Euler–Rayleigh sums for a finite-range well in three dimensions

(a) A particle in three dimensions has H = p² − λv, with ħ = 1, v = 2 − r for r < 1 and v = 0 beyond. Enclose the coupling λ₁ above which it has a negative level. Also bound the next such coupling λ₂ with the same symmetry.
(b) As in (a), with v = 3 − r in place of 2 − r.
(c) As in (a), with v = 4 − r in place of 2 − r.

Bounds are rounded outwards (lower ones down, upper ones up). Gaps and percentages come from the rounded numbers as printed.

(a) The lowest state f is radial. Here ∇²f = f″ + 2f′/r, with weight r². At zero energy f ∝ 1/r outside, so f′(1) = −f(1). The regular solution of −∇²f = λvf is Σ(−λ)ᵏfₖ, with f₀ = 1, and each rⁿ in vfₖ puts rⁿ⁺²/((n + 2)(n + 3)) into fₖ₊₁. With cₖ = fₖ(1) + fₖ′(1), Σ(−λ)ᵏcₖ is entire of order ½ and equals Π(1 − λ/λⱼ). Newton's identities give sₖ = Σλⱼ⁻ᵏ, and sₖ^(−1/k) < λ₁ < sₖ₋₁/sₖ.

Order 1:
  f₁ = r²/3 − r³/12
  c₁ = 1 − 1/3 = 2/3
  s₁ = c₁ = 2/3
so λ₁ ≥ 1.5.

Order 2:
  f₂ = r⁴/30 − r⁵/60 + r⁶/504
  c₂ = 1/6 − 1/10 + 1/72 = 29/360
  s₂ = c₁s₁ − 2c₂ = 4/9 − 29/180 = 17/60
so λ₁ ≥ 1.878 and λ₁ ≤ 2.353.

Order 3:
  f₃ = r⁶/630 − r⁷/840 + 13r⁸/45360 − r⁹/45360
  c₃ = 1/90 − 1/105 + 13/5040 − 1/4536 = 179/45360
  s₃ = c₁s₂ − c₂s₁ + 3c₃ = 17/90 − 29/540 + 179/15120 = 247/1680
so λ₁ ≥ 1.8946 and λ₁ ≤ 1.9272.

Order 4:
  f₄ = r⁸/22680 − r⁹/22680 + r¹⁰/62370 − r¹¹/399168 + r¹²/7076160
  c₄ = 1/2520 − 1/2268 + 1/5670 − 1/33264 + 1/544320 = 89/855360
  s₄ = c₁s₃ − c₂s₂ + c₃s₁ − 4c₄ = 247/2520 − 493/21600 + 179/68040 − 89/213840 = 386227/4989600
so λ₁ ≥ 1.89585 and λ₁ ≤ 1.89938.

So 1.89585 ≤ λ₁ ≤ 1.89938, a gap of 0.19% of λ₁ itself. Numerically (uncertified) λ₁ ≈ 1.895974. On the same scale the lower bounds 1.50000, 1.87800, 1.89460 and 1.89585 miss it by 21%, 0.95%, 0.072% and 0.0065%, and the upper bounds 2.35300, 1.92720 and 1.89938 by 24%, 1.6% and 0.18%.

Removing the first term from s₂, which works best, gives λ₂ ≥ (17/60 − 1/1.89938²)^(−1/2) ≥ 12.7, against about 15.2 (uncertified).

(b) Order 1:
  f₁ = r²/2 − r³/12
  c₁ = 3/2 − 1/3 = 7/6
  s₁ = c₁ = 7/6
so λ₁ ≥ 0.857.

Order 2:
  f₂ = 3r⁴/40 − r⁵/40 + r⁶/504
  c₂ = 3/8 − 3/20 + 1/72 = 43/180
  s₂ = c₁s₁ − 2c₂ = 49/36 − 43/90 = 53/60
so λ₁ ≥ 1.0639 and λ₁ ≤ 1.3208.

Order 3:
  f₃ = 3r⁶/560 − 3r⁷/1120 + 13r⁸/30240 − r⁹/45360
  c₃ = 3/80 − 3/140 + 13/3360 − 1/4536 = 1789/90720
  s₃ = c₁s₂ − c₂s₁ + 3c₃ = 371/360 − 301/1080 + 1789/30240 = 545/672
so λ₁ ≥ 1.07231 and λ₁ ≤ 1.08918.

Order 4:
  f₄ = r⁸/4480 − r⁹/6720 + r¹⁰/27720 − r¹¹/266112 + r¹²/7076160
  c₄ = 9/4480 − 1/672 + 1/2520 − 1/22176 + 1/544320 = 10471/11975040
  s₄ = c₁s₃ − c₂s₂ + c₃s₁ − 4c₄ = 545/576 − 2279/10800 + 1789/77760 − 10471/2993760 = 1255169/1663200
so λ₁ ≥ 1.072903 and λ₁ ≤ 1.074657.

So 1.072903 ≤ λ₁ ≤ 1.074657, a gap of 0.16% of λ₁ itself. Numerically (uncertified) λ₁ ≈ 1.0729584. On the same scale the lower bounds 0.857000, 1.063900, 1.072310 and 1.072903 miss it by 20%, 0.84%, 0.060% and 0.0052%, and the upper bounds 1.320800, 1.089180 and 1.074657 by 23%, 1.5% and 0.16%.

Removing the first term from s₂, which works best, gives λ₂ ≥ (53/60 − 1/1.074657²)^(−1/2) ≥ 7.5, against about 9.00 (uncertified).

(c) Order 1:
  f₁ = 2r²/3 − r³/12
  c₁ = 2 − 1/3 = 5/3
  s₁ = c₁ = 5/3
so λ₁ ≥ 0.6.

Order 2:
  f₂ = 2r⁴/15 − r⁵/30 + r⁶/504
  c₂ = 2/3 − 1/5 + 1/72 = 173/360
  s₂ = c₁s₁ − 2c₂ = 25/9 − 173/180 = 109/60
so λ₁ ≥ 0.7419 and λ₁ ≤ 0.9175.

Order 3:
  f₃ = 4r⁶/315 − r⁷/210 + 13r⁸/22680 − r⁹/45360
  c₃ = 4/45 − 4/105 + 13/2520 − 1/4536 = 158/2835
  s₃ = c₁s₂ − c₂s₁ + 3c₃ = 109/36 − 173/216 + 158/945 = 2011/840
so λ₁ ≥ 0.74751 and λ₁ ≤ 0.75883.

Order 4:
  f₄ = 2r⁸/2835 − r⁹/2835 + 2r¹⁰/31185 − r¹¹/199584 + r¹²/7076160
  c₄ = 2/315 − 2/567 + 2/2835 − 1/16632 + 1/544320 = 20771/5987520
  s₄ = c₁s₃ − c₂s₂ + c₃s₁ − 4c₄ = 2011/504 − 18857/21600 + 158/1701 − 20771/1496880 = 1771907/554400
so λ₁ ≥ 0.747903 and λ₁ ≤ 0.749058.

So 0.747903 ≤ λ₁ ≤ 0.749058, a gap of 0.15% of λ₁ itself. Numerically (uncertified) λ₁ ≈ 0.7479390. On the same scale the lower bounds 0.600000, 0.741900, 0.747510 and 0.747903 miss it by 20%, 0.81%, 0.057% and 0.0048%, and the upper bounds 0.917500, 0.758830 and 0.749058 by 23%, 1.5% and 0.15%.

Removing the first term from s₂, which works best, gives λ₂ ≥ (109/60 − 1/0.749058²)^(−1/2) ≥ 5.3, against about 6.40 (uncertified).